Two spinless fermions in a harmonic trap with a barrier, in one dimension

Two spinless fermions (ħ = m = 1) move in the continuum on the whole line, in the potential v(x) = 0.125x² + exp(−x²/0.25). They have the Gaussian repulsion w(r) = 4 exp(−r²). E is the lowest level, and E′ the second level.

Bounds, including those on v, orbital energies and Onsager's cost, are rounded outwards (lower ones down, upper ones up). Gaps come from the printed numbers.

Cutting the line at ±7 with Neumann conditions can only lower E, and v ≥ 6.125 outside. With one or two particles out there, their repulsion dropped and the rest bounded as below, the energy is at least 0.514 + 6.125 = 6.639 or 2 × 6.125 = 12.250. So a lower bound for |x| < 7 holds on the whole line, up to 6.639.

Inside the cuts, orbitals 1 to 6 have energies of at least 0.514, 0.783, 1.404, 1.791, 2.351, 2.792. Dropping w gives E ≥ 0.514 + 0.783 = 1.297.

Onsager: w is positive definite, so the two particles with countercharges 0.4 and 0.4 at −1.5 and 1.5 have energy ≥ 0, self-terms included. In place of their repulsion, v gains 0.4w(|x + 1.5|) + 0.4w(|x − 1.5|), at a cost of ½(2 + 0.4² + 0.4²)w(0) + 0.16w(3) ≤ 4.641. The new levels inside the cuts give E ≥ 1.434 + 1.739 − 4.641 = −1.468, worse than dropping w.

A preliminary trial state gives E ≤ 1.42. Bazley's inequality w ≥ P[P(w + c)⁻¹P]⁻¹P − c holds for any projection P and shift c > 0. If P keeps the orbital products with energy under the cutoff 1.42 + c, all others stay at or above 1.42, and a finite matrix gives the bound. For the orbitals (1,2) alone, ⟨w⟩ ≈ 1.117 − 0.924 ≈ 0.193 would become 1/1.268 − 0.7 ≈ 0.089 at c = 0.7. The cutoff 2.12 keeps (1,2) and (1,3), where 1/(w + 0.7) ≈ [[1.268, 0], [0, 1.170]]. From unrounded entries and orbital energies, H becomes [[1.386, 0], [0, 2.073]], which gives 1.386. The final trial state's main configurations in the first eight orbitals have these uncertified weights.
orbitals | energy | in that matrix's lowest state | in the final trial state
(1,2) | 0.514 + 0.783 = 1.297 | 1.0000 | 0.9623
(2,3) | 0.783 + 1.404 = 2.187 | left out | 0.0272
(1,4) | 0.514 + 1.791 = 2.305 | left out | 0.0033
(3,4) | 1.404 + 1.791 = 3.195 | left out | 0.0027
(2,5) | 0.783 + 2.351 = 3.134 | left out | 0.0021
(4,5) | 1.791 + 2.351 = 4.142 | left out | 0.0008
(3,6) | 1.404 + 2.792 = 4.196 | left out | 0.0004
all others | – | under 0.0005 | 0.0012

Rayleigh–Ritz with walls at ±7 gives upper bounds, and gaps are relative to w's effect, 0.117.
c | cutoff | Neumann states | lower | upper | gap | time
0.7 | 2.12 | 2 | 1.38 | 1.50 | 103% | 80 ms
2 | 3.42 | 9 | 1.408 | 1.424 | 14% | 90 ms
5 | 6.42 | 36 | 1.4137 | 1.4149 | 1.0% | 0.11 s
10 | 11.42 | 113 | 1.413980 | 1.413999 | 0.016% | 0.13 s
At the fixed cutoff 6.42, c = 0.25 gives 1.40465, c = 2.5 gives 1.41282, c = 5 gives 1.41374 and c = 5.5 gives only the omitted states' 6.42 − 5.5 = 0.92. Altogether 1.413980 ≤ E ≤ 1.413999.

The same method encloses the other states.
state | bound without w (inside the cuts) | main orbitals and weight | lower | upper | minus E
second level | 1.918 | (1,3), 90% | 2.1010036 | 2.1010066 | [0.6870046, 0.6870266]
third level | 2.187 | (2,3), 62% | 2.4267285 | 2.4267326 | [1.0127295, 1.0127526]

Other repulsions give:
w | E | E′ − E
0.4 exp(−r²) | [1.31587, 1.31589] | [0.63463, 0.63466]
exp(−r²) | [1.33908, 1.33909] | [0.65094, 0.65096]
2 exp(−r²) | [1.37003, 1.37005] | [0.66914, 0.66917]
6 exp(−r²) | [1.44448, 1.44449] | [0.69404, 0.69406]